# Onsager's bound, improved by the squares of the random-phase approximation: 7 electrons in 6 orbitals of BC at 1.16 Å

BC, with its nuclei 1.16 Å apart along z. We keep 7 electrons in 6 localized ROHF/cc-pVDZ orbitals of the quartet, and freeze the other 4. Filled in the mean field: 1 = σ(B–C), 2 = sp(C). Half filled: 3 = sp(B), 4 = πx(B–C), 5 = πy(B–C). Empty: 6 = σ*(B–C).

H = Σ h_pq E_pq + ½ Σ (pq|rs) (E_pq E_rs − δ_qr E_ps), where E_pq = a†_p↑ a_q↑ + a†_p↓ a_q↓. It is defined by these rounded integrals, in millihartree, with h_pq = h_qp and (pq|rs) = (qp|rs) = (rs|pq). Any others are zero.
h11 = −3980, h22 = −3028, h33 = −2457, h44 = −3063, h55 = −3063, h66 = −2147, h12 = 164, h13 = 233, h16 = 271, h23 = −87, h26 = 111, h36 = −203
(11|11) = 716, (11|22) = 478, (11|33) = 388, (11|44) = 541, (11|55) = 541, (11|66) = 587, (22|22) = 609, (22|33) = 263, (22|44) = 421, (22|55) = 421, (22|66) = 427, (33|33) = 545, (33|44) = 367, (33|55) = 367, (33|66) = 406, (44|44) = 485, (44|55) = 442, (44|66) = 475, (55|55) = 485, (55|66) = 475, (66|66) = 527
(12|12) = 50, (13|13) = 24, (14|14) = 94, (15|15) = 94, (16|16) = 91, (23|23) = 11, (24|24) = 25, (25|25) = 25, (26|26) = 20, (34|34) = 21, (35|35) = 21, (36|36) = 39, (45|45) = 21, (46|46) = 32, (56|56) = 32
(11|12) = −81, (11|13) = −82, (11|16) = −71, (11|23) = 30, (11|26) = −31, (11|36) = 53, (22|12) = 39, (22|13) = −41, (22|16) = −77, (22|23) = 43, (22|26) = 15, (22|36) = 47, (33|12) = −54, (33|13) = 7, (33|16) = 31, (33|23) = −27, (33|26) = −30, (33|36) = −56, (44|12) = −34, (44|13) = −37, (44|16) = −35, (44|23) = 12, (44|26) = −29, (44|36) = 33, (55|12) = −34, (55|13) = −37, (55|16) = −35, (55|23) = 12, (55|26) = −29, (55|36) = 33, (66|12) = −56, (66|13) = −50, (66|16) = −51, (66|23) = 15, (66|26) = −24, (66|36) = 28
(12|13) = 14, (12|16) = −15, (12|23) = 3, (12|26) = 12, (12|36) = 1, (13|16) = 28, (13|23) = −12, (13|26) = −2, (13|36) = −13, (14|24) = 6, (14|34) = 10, (14|46) = 2, (15|25) = 6, (15|35) = 10, (15|56) = 2, (16|23) = −17, (16|26) = −20, (16|36) = −26, (23|26) = 6, (23|36) = 12, (24|34) = −4, (24|46) = −13, (25|35) = −4, (25|56) = −13, (26|36) = 3, (34|46) = 14, (35|56) = 14

Proved bounds are rounded outwards, the gaps between them come from the printed numbers, and a number after “at most” is rounded up. Means, estimates and other approximate numbers below are rounded one at a time, so a list of them can miss its exact total in the last digit, and one that shows as zero may just be small. The bounds and gains that are used to compare choices come from unrounded coefficients, so a proof with rounded ones can differ from them. Choices that are combined are tuned again together, so their gains do not simply add.

The aim is to bound the lowest energy E of 7 electrons from below, by writing H as nonnegative operators plus a one-electron operator. Write E12 for E_pq with p = 1 and q = 2, n1 = E11, T12 = E12 + E21 and |A|² = A†A.

## The repulsion as a sum of squares

Measure the densities from their mean-field values: δn1 = n1 − 2, δn2 = n2 − 2, δn3 = n3 − 1, δn4 = n4 − 1, δn5 = n5 − 1 and δn6 = n6. Let X_pq be δn_p for p = q and T_pq for p < q, and W = ½ Σ (pq|rs) X_pq X_rs, summed over p ≤ q and r ≤ s. Then H − W = Σ h_pq E_pq + J − S. Here J is the mean field's Hartree potential less its Hartree energy, and S = ½ Σ (pr|rq) E_pq is the self-interaction:
J = −11645.5 + 3858 n1 + 3279 n2 + 2581 n3 + 3218 n4 + 3218 n5 + 3384 n6 − 206 T12 − 313 T13 − 335 T16 + 143 T23 − 120 T26 + 210 T36
S = 534.5 n1 + 370 n2 + 330.5 n3 + 339 n4 + 339 n5 + 370.5 n6 − 31 T12 − 39 T13 − 59.5 T16 + 12.5 T23 − 19 T26 + 17 T36

Completing the square in each X in turn (a Cholesky factorization) writes W as a sum of squares of Hermitian operators, whose weights are all positive: δn1 358, δn2 145, δn3 167, δn4 24, δn5 24, δn6 8.8, T12 3.2, T13 0.39, T14 47, T15 47, T16 11, T23 0.24, T24 12, T25 12, T26 2.4, T34 9.5, T35 9.5, T36 0.050, T45 11, T46 9.1, T56 9.1. Dropping W, as Onsager did, leaves
H ≥ −11645.5 − 656.5 n1 − 119 n2 − 206.5 n3 − 184 n4 − 184 n5 + 866.5 n6 − 11 T12 − 41 T13 − 4.5 T16 + 43.5 T23 + 10 T26 − 10 T36
A one-electron operator is least when the lowest eigenvectors of its matrix are filled with two electrons each. Its eigenvalues, rounded down, are −660.4, −222.1, −184, −184, −99.9 and 866.6, so E ≥ −11645.5 − 2·660.4 − 2·222.1 − 2·184 − 184 = −13962.5. Here and below, weights and slacks are shown rounded, but the weights' signs and the bounds on the eigenvalues were checked in exact arithmetic.

## A trial state

H is small enough to diagonalize numerically, so we use the ground state and its energy to choose a short trial state, allowing up to seven configurations and 26 determinants in all. For an upper bound, mix these configurations, where |22↑↑↑0⟩ means a†_1↑ a†_1↓ a†_2↑ a†_2↓ a†_3↑ a†_4↑ a†_5↑ acting on the vacuum, and so on:
φ1 = |22↑↑↑0⟩
φ2 = |02↑↑↑2⟩
φ3 = |2↑↑↑↑↓⟩ − |2↑↑↑↓↑⟩ − |2↑↑↓↑↑⟩ + |2↑↓↑↑↑⟩
φ4 = |022↑↑↑⟩
φ5 = |↑↓↑↑↑2⟩ − |↓↑↑↑↑2⟩
φ6 = |↑↑2↑↑↓⟩ − |↓↑2↑↑↑⟩
The determinant |22↑↑↑0⟩ has the energy −2·3980 − 2·3028 − 2457 − 3063 − 3063 + 716 + 609 + 4·478 + 2·388 + 2·541 + 2·541 + 2·263 + 2·421 + 2·421 + 367 + 367 + 442 − 2·50 − 24 − 94 − 94 − 11 − 25 − 25 − 21 − 21 − 21 = −13472. By the Slater–Condon rules, the lower triangle of ⟨φi|H + 13472|φj⟩ is
φ1: 0
φ2: 91, 3214
φ3: 47, −15, 4521
φ4: −28, 77, −14, 2387
φ5: 40, −22, 1, −4, 5439
φ6: −32, −35, 43, −37, 115, 3910
Take ψ = 100 φ1 − 3 φ2 − φ3 + φ4 − φ5 + φ6. Then ⟨ψ|H + 13472|ψ⟩ = −39643 and ⟨ψ|ψ⟩ = 10018, so E ≤ −13472 − 39643/10018 ≤ −13475.9.

## Where the slack is

Dropping W treats every X as if it could stay at zero. But in |22↑↑↑0⟩ a transition density T_ia, from an orbital i to an emptier orbital a, has ⟨T_ia²⟩ = n_i − n_a, so the loss should be near ½ Σ (n_i − n_a)(ia|ia) = 0.5·24 + 0.5·94 + 0.5·94 + 91 + 0.5·11 + 0.5·25 + 0.5·25 + 20 + 0.5·39 + 0.5·32 + 0.5·32 = 299. The bounds are in fact about 486.6 apart, of which ⟨W⟩ in ψ is 290.8, and 195.8 is the one-electron operator's mean in ψ above its minimum.

## Squares that nearly vanish on the ground state

The de-excitation E_ia gives zero on the mean-field state, so a square built around it wastes little. With a little T_ia added, w E_ia + c T_ia = (w + c) E_ia + c E_ai has the form of an annihilation operator of the random-phase approximation. For any C = Σ c_pq X_pq and w > 0,
|w E_ia + C|²/w = w E_ai E_ia + ½ (T_ia C + C T_ia) + C²/w + ½ [E_ai − E_ia, C].
The two middle terms come out of W. The commutator is a one-electron operator, by [E_pq, E_rs] = δ_qr E_ps − δ_ps E_rq. The first term has to be paid for by the gap between the two orbitals' levels, which are the coefficients of n_i and n_a in the bound on H above. The operator E_ai E_ia is at most 2, and vanishes if a is empty or i is full, so for any split w = u + v with u, v ≥ 0,
2u (2 − n_i) + 2v n_a − w E_ai E_ia ≥ 0.
Subtracting this from H raises level i by 2u and lowers level a by 2v. For an estimate take C = c T_ia alone. It uses up the term ½ K T_ia² of W, where K = (ia|ia), when c + c²/w = K/2, and its commutator c (n_a − n_i) then gains c for each electron that i has more than a. The levels meet when 2w + 2c reaches their gap Δ, which gives c = KΔ/(2K + 2Δ).

| excitation i → a | K | Δ | c | w | estimated gain |
| --- | --- | --- | --- | --- | --- |
| 1 → 3 | 24 | 450 | 11 | 214 | 11 |
| 1 → 4 | 94 | 472.5 | 39 | 197 | 39 |
| 1 → 5 | 94 | 472.5 | 39 | 197 | 39 |
| 1 → 6 | 91 | 1523 | 43 | 719 | 86 |
| 2 → 3 | 11 | −87.5 | none | none | none |
| 2 → 4 | 25 | −65 | none | none | none |
| 2 → 5 | 25 | −65 | none | none | none |
| 2 → 6 | 20 | 985.5 | 10 | 483 | 20 |
| 3 → 6 | 39 | 1073 | 19 | 518 | 19 |
| 4 → 6 | 32 | 1050.5 | 15.5 | 510 | 16 |
| 5 → 6 | 32 | 1050.5 | 15.5 | 510 | 16 |

Excitations that share an orbital have to share its distance from the Fermi level, so begin with the best set that share none, leaving out any that gains under a tenth as much as the largest. That is 1 → 6 alone, for an estimated gain of 86. Once T_ia² is used up, W can stay positive only if its other terms with T_ia go too. So each further X_pq enters C with about (ia|pq)/(1 + 2c/w), less whatever any other squares already take of that coupling. Since all the levels have to fit around one Fermi level, we take w and its split into u and v from a numerical optimization of every coefficient, and then tune them to suit this rule for C.

For 1 → 6 take u = 0 and v = 340:
680 n6 − 340 E61E16 ≥ 0
|340 E16 + C16|²/340 ≥ 0, with C16 = 40.3 T16 − 57 δn1 − 62 δn2 + 25 δn3 − 28 δn4 − 28 δn5 − 41 δn6 − 12 T12 + 23 T13 − 14 T23 − 16 T26 − 21 T36
½ [E61 − E16, C16] = −40.3 n1 + 40.3 n6 + 8 T12 + 10.5 T13 − 8 T16 − 6 T26 + 11.5 T36

Subtract all these nonnegative operators from H. An exact Cholesky factorization confirms that what remains of W is still a sum of squares. Its terms in the T_ia² are roughly
10 T13² + 47 T14² + 47 T15² + 0.42 T16² + 4.9 T23² + 13 T24² + 13 T25² + 9.2 T26² + 18 T36² + 16 T46² + 16 T56²
Dropping it leaves
H ≥ −11645.5 − 616.2 n1 − 119 n2 − 206.5 n3 − 184 n4 − 184 n5 + 146.2 n6 − 19 T12 − 51.5 T13 + 3.5 T16 + 43.5 T23 + 16 T26 − 21.5 T36
Its eigenvalues, rounded down, are −623, −222.4, −184, −184, −98.5 and 148.2, so E ≥ −11645.5 − 2·623 − 2·222.4 − 2·184 − 184 = −13888.3.

The lower bound is at most 412.4 below the upper bound. Evaluating each nonnegative part in ψ shows where that slack lies.

| part | slack |
| --- | --- |
| the bound on E61E16 | 1.1 |
| the square for 1 → 6 | 8.2 |
| what remains of W | 202.9 |
| the one-electron part | 200.1 |
| rounding of the total and of the rows above | 0.1 |

## What to add next

- A square for another excitation takes its exchange integral out of W, but competes for the same gaps.
- The bound on E_ai E_ia is loose when both electrons have moved from i to a. Squares of pair operators can put that slack to use. A plain square leaves a loss of K − 2c = K²/(K + Δ), which is roughly twice the pair's true correlation energy, so they should win back about half of that.
- Any sum q of the δn is an integer, so q(q + 1) ≥ 0 and q(q − 1) ≥ 0. Subtracting a multiple of the first spends some of W to lower those orbitals' levels, and of the second to raise them, which can leave more room for u and v.
- A leftover term in T_ia lets the one-electron part mix i and a without paying any repulsion. Centring the squares on another density adds that density's potential, which can cancel the term.

With every coefficient optimized numerically, the inequalities used so far would give about −13887.1. The table has a selection of candidates. Of the other excitations, we try only the five with the largest estimated gains. The last column is how much each candidate would add to that, optimized in the same way (computed, not proved).

| candidate | evidence | gain |
| --- | --- | --- |
| a square for 1 → 4 | what remains of W's T14² term is 47 in ψ, and level 4 is now 432 above level 1 | 2.3 |
| a square for 1 → 5 | what remains of W's T15² term is 47 in ψ, and level 5 is now 432 above level 1 | 2.3 |
| a square for 2 → 6 | what remains of W's T26² term is 18 in ψ, and level 6 is now 265 above level 2 | 22.2 |
| a square for 3 → 6 | what remains of W's T36² term is 18 in ψ, and level 6 is now 353 above level 3 | 32.6 |
| a square for 4 → 6 | what remains of W's T46² term is 16 in ψ, and level 6 is now 330 above level 4 | 10.0 |
| pair squares for 1 → 6 | ½ K²/(K + Δ) ≈ 2.6 | 3.8 |
| a downward shift of level 2 | now at −119 | 9.2 |
| an upward shift of level 3 | now at −207 | 5.4 |
| a downward shift of level 4 | now at −184 | 0.0 |
| an upward shift of level 4 | now at −184 | 0.0 |
| new centres | T23 has the coefficient 44, and level 3 is now 88 below level 2 | 139.7 |

Go through the best candidates in order of gain, keeping each that still adds enough to those already kept, up to three now and two more in a second and last round. What counts as enough is set afresh in each round, from its best gain and the distance to the upper bound. Take new centres, for a bound of about −13747.4. We also tried a square for 3 → 6 on top of that, but the gain was only 14.1.

After that the others would add: a square for 1 → 4, 11.3; a square for 1 → 5, 11.3; a square for 2 → 6, 16.0; a square for 3 → 6, 14.1; a square for 4 → 6, 14.4; pair squares for 1 → 6, 3.1; a downward shift of level 2, 1.3; an upward shift of level 3, 0.0; a downward shift of level 4, 0.0; an upward shift of level 4, 0.7. None of these is much more than a tenth of the distance to the upper bound, so stop there.

## The improved proof

Start again from Onsager's form of H, with new weights and with operators D in place of the C. The weights are found as before, and the D follow the same rule as the C. With that rule and the rounding, the proof can fall short of the optimized bound.

For 1 → 6 take u = 0 and v = 429:
858 n6 − 429 E61E16 ≥ 0
|429 E16 + D16|²/429 ≥ 0, with D16 = 41.2 T16 − 59 δn1 − 65 δn2 + 26 δn3 − 29 δn4 − 29 δn5 − 43 δn6 − 13 T12 + 23 T13 − 14 T23 − 17 T26 − 22 T36
½ [E61 − E16, D16] = −41.2 n1 + 41.2 n6 + 8.5 T12 + 11 T13 − 8 T16 − 6.5 T26 + 11.5 T36

To recentre, replace each X by X − x in the D and in what remains of W, and each E_ia in its square by E_ia − x_ia/2. These squares stay nonnegative, and the commutators don't change. The x are tuned numerically along with the weights, and x_ia tends to have the opposite sign to the leftover coefficient of T_ia:
−0.42 for δn2, −0.26 for δn3, 0.34 for δn4, 0.34 for δn5, 0.18 for T12, 0.3 for T13, −0.06 for T16, −1.46 for T23, 0.1 for T36
The old squares minus the new ones is linear in the X, and joins the one-electron part. It is Σ (pq|rs) x_pq (X_rs − ½ x_rs) + ½ Σ w x_ia (T_ia − ½ x_ia). That comes to
121.5933 − 7.18 n1 − 96.62 n2 + 21.74 n3 + 13.6 n4 + 13.6 n5 − 3.02 n6 − 15.64 T12 + 14.5 T13 + 10.07 T16 − 19.78 T23 − 23.92 T26 + 1.48 T36

Subtract all these nonnegative operators from H. An exact Cholesky factorization confirms that what remains of W is still a sum of squares. Its terms in the T_ia² are roughly
11 T13² + 47 T14² + 47 T15² + 0.34 T16² + 5.0 T23² + 13 T24² + 13 T25² + 9.3 T26² + 18 T36² + 16 T46² + 16 T56²
Dropping it leaves
H ≥ −11523.9067 − 622.48 n1 − 215.62 n2 − 184.76 n3 − 170.4 n4 − 170.4 n5 − 35.72 n6 − 35.14 T12 − 37.5 T13 + 13.57 T16 + 23.72 T23 − 7.42 T26 − 20.02 T36
Its eigenvalues, rounded down, are −628.6, −228.2, −170.4, −170.4, −170.2 and −31.8, so E ≥ −11523.9067 − 2·628.6 − 2·228.2 − 2·170.4 − 170.4 = −13748.7067.

The lower bound is at most 272.9 below the upper bound. Evaluating each nonnegative part in ψ shows where that slack lies.

| part | slack |
| --- | --- |
| the bound on E61E16 | 1.4 |
| the square for 1 → 6 | 6.2 |
| what remains of W | 240.8 |
| the one-electron part | 24.3 |
| rounding of the total and of the rows above | 0.2 |

## Result

So, rounding outwards, −13748.8 ≤ E ≤ −13475.9 is proved for this Hamiltonian. The window is 272.9 millihartree wide, against the 3.9 by which the upper bound lies below the mean-field determinant. Diagonalizing in floating point gives E ≈ −13476.7, which isn't part of the proof.

# The same method for 7 electrons in 6 orbitals of BC at 2.90 Å

BC, with its nuclei 2.90 Å apart along z. We keep 7 electrons in 6 localized ROHF/cc-pVDZ orbitals of the quartet, and freeze the other 4. Filled in the mean field: 1 = s(B), 2 = s(C). Half filled: 3 = pz(B), 4 = px(C), 5 = py(C). Empty: 6 = pz(C). The exchange integrals (pq|pq) listed below are rounded up, to keep the repulsion positive.

H = Σ h_pq E_pq + ½ Σ (pq|rs) (E_pq E_rs − δ_qr E_ps), where E_pq = a†_p↑ a_q↑ + a†_p↓ a_q↓. It is defined by these rounded integrals, in millihartree, with h_pq = h_qp and (pq|rs) = (qp|rs) = (rs|pq). Any others are zero.
h11 = −2083, h22 = −2814, h33 = −1912, h44 = −2441, h55 = −2441, h66 = −2464, h12 = −28, h13 = −155, h16 = 5, h23 = 30, h26 = 108, h36 = 169
(11|11) = 461, (11|22) = 184, (11|33) = 422, (11|44) = 180, (11|55) = 180, (11|66) = 217, (22|22) = 569, (22|33) = 217, (22|44) = 549, (22|55) = 549, (22|66) = 545, (33|33) = 418, (33|44) = 210, (33|55) = 210, (33|66) = 249, (44|44) = 570, (44|55) = 512, (44|66) = 509, (55|55) = 570, (55|66) = 509, (66|66) = 566
(12|12) = 2, (13|13) = 89, (14|14) = 1, (15|15) = 1, (16|16) = 12, (23|23) = 14, (24|24) = 114, (25|25) = 114, (26|26) = 108, (34|34) = 4, (35|35) = 4, (36|36) = 46, (45|45) = 29, (46|46) = 28, (56|56) = 28
(11|13) = −5, (11|16) = 27, (11|23) = 25, (11|26) = −23, (11|36) = 73, (22|12) = 1, (22|13) = 43, (22|16) = −18, (22|23) = −32, (22|26) = −11, (22|36) = −88, (33|12) = 1, (33|13) = −2, (33|16) = 19, (33|23) = 22, (33|26) = −22, (33|36) = 61, (44|12) = 1, (44|13) = 40, (44|16) = −16, (44|23) = −31, (44|26) = −12, (44|36) = −80, (55|12) = 1, (55|13) = 40, (55|16) = −16, (55|23) = −31, (55|26) = −12, (55|36) = −80, (66|12) = 2, (66|13) = 45, (66|16) = −15, (66|23) = −24, (66|26) = −18, (66|36) = −82
(12|13) = 7, (12|16) = 1, (12|23) = 3, (12|26) = −9, (13|16) = 22, (13|23) = 1, (13|26) = −10, (13|36) = −9, (14|34) = 1, (14|46) = −2, (15|35) = 1, (15|56) = −2, (16|23) = 4, (16|26) = −2, (16|36) = 13, (23|26) = −30, (23|36) = 15, (24|34) = −10, (24|46) = −4, (25|35) = −10, (25|56) = −4, (26|36) = −9, (34|46) = −7, (35|56) = −7

The aim is to bound the lowest energy E of 7 electrons from below, by writing H as nonnegative operators plus a one-electron operator.

## The repulsion as a sum of squares

Measure the densities from their mean-field values: δn1 = n1 − 2, δn2 = n2 − 2, δn3 = n3 − 1, δn4 = n4 − 1, δn5 = n5 − 1 and δn6 = n6. Then H − W = Σ h_pq E_pq + J − S.
J = −8701 + 2072 n1 + 2821 n2 + 2116 n3 + 2750 n4 + 2750 n5 + 2791 n6 + 5 T12 + 154 T13 + 5 T16 − 54 T23 − 114 T26 − 129 T36
S = 283 n1 + 460.5 n2 + 287.5 n3 + 373 n4 + 373 n5 + 394 n6 + 5.5 T13 − 5 T16 − 16 T23 − 10.5 T26 − 21.5 T36

Completing the square in each X in turn (a Cholesky factorization) writes W as a sum of squares of Hermitian operators, whose weights are all positive: δn1 231, δn2 248, δn3 13, δn4 20, δn5 16, δn6 6.8, T12 0.94, T13 30, T14 0.50, T15 0.50, T16 0.23, T23 1.5, T24 57, T25 57, T26 3.8, T34 1.1, T35 1.1, T36 0.33, T45 15, T46 5.2, T56 5.2. Dropping W, as Onsager did, leaves
H ≥ −8701 − 294 n1 − 453.5 n2 − 83.5 n3 − 64 n4 − 64 n5 − 67 n6 − 23 T12 − 6.5 T13 + 15 T16 − 8 T23 + 4.5 T26 + 61.5 T36
Its eigenvalues, rounded down, are −457.2, −292.1, −135.8, −64, −64 and −13.1, so E ≥ −8701 − 2·457.2 − 2·292.1 − 2·135.8 − 64 = −10535.2.

## A trial state

H is small enough to diagonalize numerically, so we use the ground state and its energy to choose a short trial state, allowing up to seven configurations and 26 determinants in all. For an upper bound, mix these configurations, where |22↑↑↑0⟩ means a†_1↑ a†_1↓ a†_2↑ a†_2↓ a†_3↑ a†_4↑ a†_5↑ acting on the vacuum, and so on:
φ1 = |22↑↑↑0⟩
φ2 = |20↑↑↑2⟩
φ3 = |202↑↑↑⟩
φ4 = |2↑↑↑↓↑⟩ + |2↑↑↓↑↑⟩ − 2|2↑↓↑↑↑⟩
φ5 = |022↑↑↑⟩
φ6 = 2|↑↑2↑↑↓⟩ − |↑↓2↑↑↑⟩ − |↓↑2↑↑↑⟩
φ7 = |↑2↑↑↑↓⟩ − 2|↑2↓↑↑↑⟩ + |↓2↑↑↑↑⟩
The determinant |22↑↑↑0⟩ has the energy −2·2083 − 2·2814 − 1912 − 2441 − 2441 + 461 + 569 + 4·184 + 2·422 + 2·180 + 2·180 + 2·217 + 2·549 + 2·549 + 210 + 210 + 512 − 2·2 − 89 − 1 − 1 − 14 − 114 − 114 − 4 − 4 − 29 = −10070. By the Slater–Condon rules, the lower triangle of ⟨φi|H + 10070|φj⟩ is
φ1: 0
φ2: 108, 853
φ3: 30, −112, 992
φ4: −38, 38, −96, 1340
φ5: −22, 0, 2, 14, 778
φ6: 42, 30, 6, −72, −6, 3796
φ7: 31, 0, 9, 94, −110, 2, 3477
Take ψ = 100 φ1 − 13 φ2 − 4 φ3 + 3 φ4 + 3 φ5 − φ6 − φ7. Then ⟨ψ|H + 10070|ψ⟩ = −179672 and ⟨ψ|ψ⟩ = 10260, so E ≤ −10070 − 179672/10260 ≤ −10087.5.

## Where the slack is

Dropping W treats every X as if it could stay at zero. But in |22↑↑↑0⟩ a transition density T_ia, from an orbital i to an emptier orbital a, has ⟨T_ia²⟩ = n_i − n_a, so the loss should be near ½ Σ (n_i − n_a)(ia|ia) = 0.5·89 + 0.5·1 + 0.5·1 + 12 + 0.5·14 + 0.5·114 + 0.5·114 + 108 + 0.5·46 + 0.5·28 + 0.5·28 = 337.5. The bounds are in fact about 447.7 apart, of which ⟨W⟩ in ψ is 303.9, and 143.8 is the one-electron operator's mean in ψ above its minimum.

## Squares that nearly vanish on the ground state

| excitation i → a | K | Δ | c | w | estimated gain |
| --- | --- | --- | --- | --- | --- |
| 1 → 3 | 89 | 210.5 | 31 | 74 | 31 |
| 1 → 4 | 1 | 230 | 0 | 115 | 0 |
| 1 → 5 | 1 | 230 | 0 | 115 | 0 |
| 1 → 6 | 12 | 227 | 5.7 | 108 | 11 |
| 2 → 3 | 14 | 370 | 7 | 178 | 7 |
| 2 → 4 | 114 | 389.5 | 44 | 151 | 44 |
| 2 → 5 | 114 | 389.5 | 44 | 151 | 44 |
| 2 → 6 | 108 | 386.5 | 42 | 151 | 84 |
| 3 → 6 | 46 | 16.5 | 6 | 2 | 6 |
| 4 → 6 | 28 | −3 | none | none | none |
| 5 → 6 | 28 | −3 | none | none | none |

Excitations that share an orbital have to share its distance from the Fermi level, so begin with the best set that share none, leaving out any that gains under a tenth as much as the largest. That is 1 → 3 and 2 → 6, for an estimated gain of 115. Once T_ia² is used up, W can stay positive only if its other terms with T_ia go too. So each further X_pq enters C with about (ia|pq)/(1 + 2c/w), less whatever any other squares already take of that coupling.

For 1 → 3 take u = 84 and v = 0:
336 − 168 n1 − 84 E31E13 ≥ 0
|84 E13 + C13|²/84 ≥ 0, with C13 = 31.6 T13 − 3 δn1 + 24 δn2 − 2 δn3 + 22 δn4 + 22 δn5 + 25 δn6 + 4 T12 + 12 T16 − 1.6 T26 − 5 T36
½ [E31 − E13, C13] = −31.6 n1 + 31.6 n3 − 0.5 T13 + 2.5 T16 + 2 T23 + 6 T36

For 2 → 6 take u = 110 and v = 0:
440 − 220 n2 − 110 E62E26 ≥ 0
|110 E26 + C26|²/110 ≥ 0, with C26 = 39.3 T26 − 13 δn1 − 6 δn2 − 13 δn3 − 6 δn4 − 6 δn5 − 10 δn6 − 5 T12 − 4.2 T13 − T16 − 17 T23 − 5 T36
½ [E62 − E26, C26] = −39.3 n2 + 39.3 n6 + 0.5 T12 − 2.5 T16 + 2.5 T23 + 2 T26 − 8.5 T36

Subtract all these nonnegative operators from H. An exact Cholesky factorization confirms that what remains of W is still a sum of squares. Its terms in the T_ia² are roughly
0.85 T13² + 0.50 T14² + 0.50 T15² + 4.3 T16² + 4.4 T23² + 57 T24² + 57 T25² + 0.63 T26² + 22 T36² + 14 T46² + 14 T56²
Dropping it leaves
H ≥ −9477 − 94.4 n1 − 194.2 n2 − 115.1 n3 − 64 n4 − 64 n5 − 106.3 n6 − 23.5 T12 − 6 T13 + 15 T16 − 12.5 T23 + 2.5 T26 + 64 T36
Its eigenvalues, rounded down, are −206, −170.3, −89, −64, −64 and −44.9, so E ≥ −9477 − 2·206 − 2·170.3 − 2·89 − 64 = −10471.6.

The lower bound is at most 384.1 below the upper bound.

| part | slack |
| --- | --- |
| the bound on E31E13 | 0.2 |
| the square for 1 → 3 | 14.3 |
| the bound on E62E26 | 5.3 |
| the square for 2 → 6 | 8.0 |
| what remains of W | 179.0 |
| the one-electron part | 177.2 |
| rounding of the total and of the rows above | 0.1 |

## What to add next

With every coefficient optimized numerically, the inequalities used so far would give about −10463.4. The table has a selection of candidates. Of the other excitations, we try only the five with the largest estimated gains. The last column is how much each candidate would add to that, optimized in the same way (computed, not proved).

| candidate | evidence | gain |
| --- | --- | --- |
| a square for 1 → 6 | what remains of W's T16² term is 8 in ψ, and level 6 is now 12 below level 1 | 8.0 |
| a square for 2 → 3 | what remains of W's T23² term is 4 in ψ, and level 3 is now 79 above level 2 | 1.6 |
| a square for 2 → 4 | what remains of W's T24² term is 57 in ψ, and level 4 is now 130 above level 2 | 31.3 |
| a square for 2 → 5 | what remains of W's T25² term is 57 in ψ, and level 5 is now 130 above level 2 | 31.3 |
| a square for 3 → 6 | what remains of W's T36² term is 23 in ψ, and level 6 is now 9 above level 3 | 23.0 |
| pair squares for 2 → 6 | ½ K²/(K + Δ) ≈ 11.8 | 2.1 |
| an upward shift of levels 2 and 6 | now at −194 and −106 | 1.6 |
| an upward shift of level 3 | now at −115 | 0.6 |
| a downward shift of level 4 | now at −64 | 0.0 |
| a downward shift of level 5 | now at −64 | 0.0 |
| new centres | T36 has the coefficient 64, and level 6 is now 9 above level 3 | 58.8 |

Take new centres, a square for 2 → 4 and a square for 2 → 5, for a bound of about −10326.0.

After that the others would add: a square for 1 → 6, 7.4; a square for 2 → 3, 0.1; a square for 3 → 6, 50.3; pair squares for 2 → 6, 6.4; an upward shift of levels 2 and 6, 0.4; an upward shift of level 3, 1.3; a downward shift of level 4, 1.5; a downward shift of level 5, 1.5.

Take a square for 3 → 6 as well, for a bound of about −10275.7.

## The improved proof

Start again from Onsager's form of H, with new weights and with operators D in place of the C.

For 1 → 3 take u = 79 and v = 0:
316 − 158 n1 − 79 E31E13 ≥ 0
|79 E13 + D13|²/79 ≥ 0, with D13 = 31.6 T13 − 1.7 δn1 + 21.6 δn2 − 0.2 δn3 + 20.1 δn4 + 20.1 δn5 + 22.6 δn6 + 3.7 T12 + 12.5 T16 + 0.1 T23 − 2.4 T26 − 3.9 T36
½ [E31 − E13, D13] = −31.6 n1 + 31.6 n3 − 0.05 T12 − 0.75 T13 + 1.95 T16 + 1.85 T23 + 6.25 T36

For 2 → 6 take u = 37 and v = 0:
148 − 74 n2 − 37 E62E26 ≥ 0
|37 E26 + D26|²/37 ≥ 0, with D26 = 29.8 T26 − 8 δn1 − 4.8 δn2 − 7.7 δn3 − 5.1 δn4 − 5.1 δn5 − 7.4 δn6 − 3.4 T12 − 2.2 T13 − 0.3 T16 − 11.3 T23 − 2.9 T36
½ [E62 − E26, D26] = −29.8 n2 + 29.8 n6 + 0.15 T12 − 1.7 T16 + 1.45 T23 + 1.3 T26 − 5.65 T36

For 2 → 4 take u = 36 and v = 0:
144 − 72 n2 − 36 E42E24 ≥ 0
|36 E24 + D24|²/36 ≥ 0, with D24 = 30.7 T24 − 3.7 T34 − 1.5 T46
½ [E42 − E24, D24] = −30.7 n2 + 30.7 n4 + 1.85 T23 + 0.75 T26

For 2 → 5 take u = 37 and v = 0:
148 − 74 n2 − 37 E52E25 ≥ 0
|37 E25 + D25|²/37 ≥ 0, with D25 = 31 T25 − 3.7 T35 − 1.5 T56
½ [E52 − E25, D25] = −31 n2 + 31 n5 + 1.85 T23 + 0.75 T26

For 3 → 6 take u = 0 and v = 19:
38 n6 − 19 E63E36 ≥ 0
|19 E36 + D36|²/19 ≥ 0, with D36 = 13.2 T36 + 29.8 δn1 − 36.1 δn2 + 24.9 δn3 − 32.8 δn4 − 32.8 δn5 − 33.7 δn6 − 0.1 T12 − 0.9 T13 + 5.9 T16 + 5.5 T23 − 0.7 T26
½ [E63 − E36, D36] = −13.2 n3 + 13.2 n6 − 2.95 T13 − 0.45 T16 + 0.35 T23 + 2.75 T26 + 29.3 T36

To recentre, replace each X by X − x in the D and in what remains of W, and each E_ia in its square by E_ia − x_ia/2. The x are tuned numerically along with the weights, and x_ia tends to have the opposite sign to the leftover coefficient of T_ia:
−0.04 for δn1, −0.14 for δn2, 0.18 for δn3, −0.22 for δn4, −0.22 for δn5, 0.46 for δn6, 0.02 for T12, −0.04 for T13, −0.4 for T16, 0.66 for T23, 0.18 for T26, −0.88 for T36
The old squares minus the new ones is linear in the X, and joins the one-electron part. It is Σ (pq|rs) x_pq (X_rs − ½ x_rs) + ½ Σ w x_ia (T_ia − ½ x_ia). That comes to
−51.3435 − 10.1 n1 + 21.02 n2 − 0.5 n3 + 2.44 n4 + 2.44 n5 + 53.56 n6 + 0.24 T12 − 10.1 T13 − 9.82 T16 − 0.9 T23 + 7.41 T26 − 27.54 T36

Subtract all these nonnegative operators from H. An exact Cholesky factorization confirms that what remains of W is still a sum of squares. Its terms in the T_ia² are roughly
0.087 T13² + 0.50 T14² + 0.50 T15² + 2.2 T16² + 2.0 T23² + 0.12 T24² + 0.027 T25² + 0.10 T26² + 0.21 T36² + 14 T46² + 14 T56²
Dropping it leaves
H ≥ −9508.3435 − 114.5 n1 − 120.98 n2 − 102.4 n3 − 92.26 n4 − 92.56 n5 − 94.44 n6 − 22.86 T12 − 12.9 T13 + 5.38 T16 − 16.25 T23 + 6.36 T26 + 4.06 T36
Its eigenvalues, rounded down, are −151.4, −95.1, −93.3, −92.7, −92.6 and −92.3, so E ≥ −9508.3435 − 2·151.4 − 2·95.1 − 2·93.3 − 92.7 = −10280.6435.

The lower bound is at most 193.2 below the upper bound.

| part | slack |
| --- | --- |
| the bound on E31E13 | 0.2 |
| the square for 1 → 3 | 16.0 |
| the bound on E62E26 | 1.8 |
| the square for 2 → 6 | 25.3 |
| the bound on E42E24 | 2.3 |
| the square for 2 → 4 | 27.8 |
| the bound on E52E25 | 2.4 |
| the square for 2 → 5 | 27.6 |
| the bound on E63E36 | 1.2 |
| the square for 3 → 6 | 19.9 |
| what remains of W | 53.6 |
| the one-electron part | 15.1 |

## Result

So, rounding outwards, −10280.7 ≤ E ≤ −10087.5 is proved for this Hamiltonian. The window is 193.2 millihartree wide, against the 17.5 by which the upper bound lies below the mean-field determinant. Diagonalizing in floating point gives E ≈ −10088.7, which isn't part of the proof.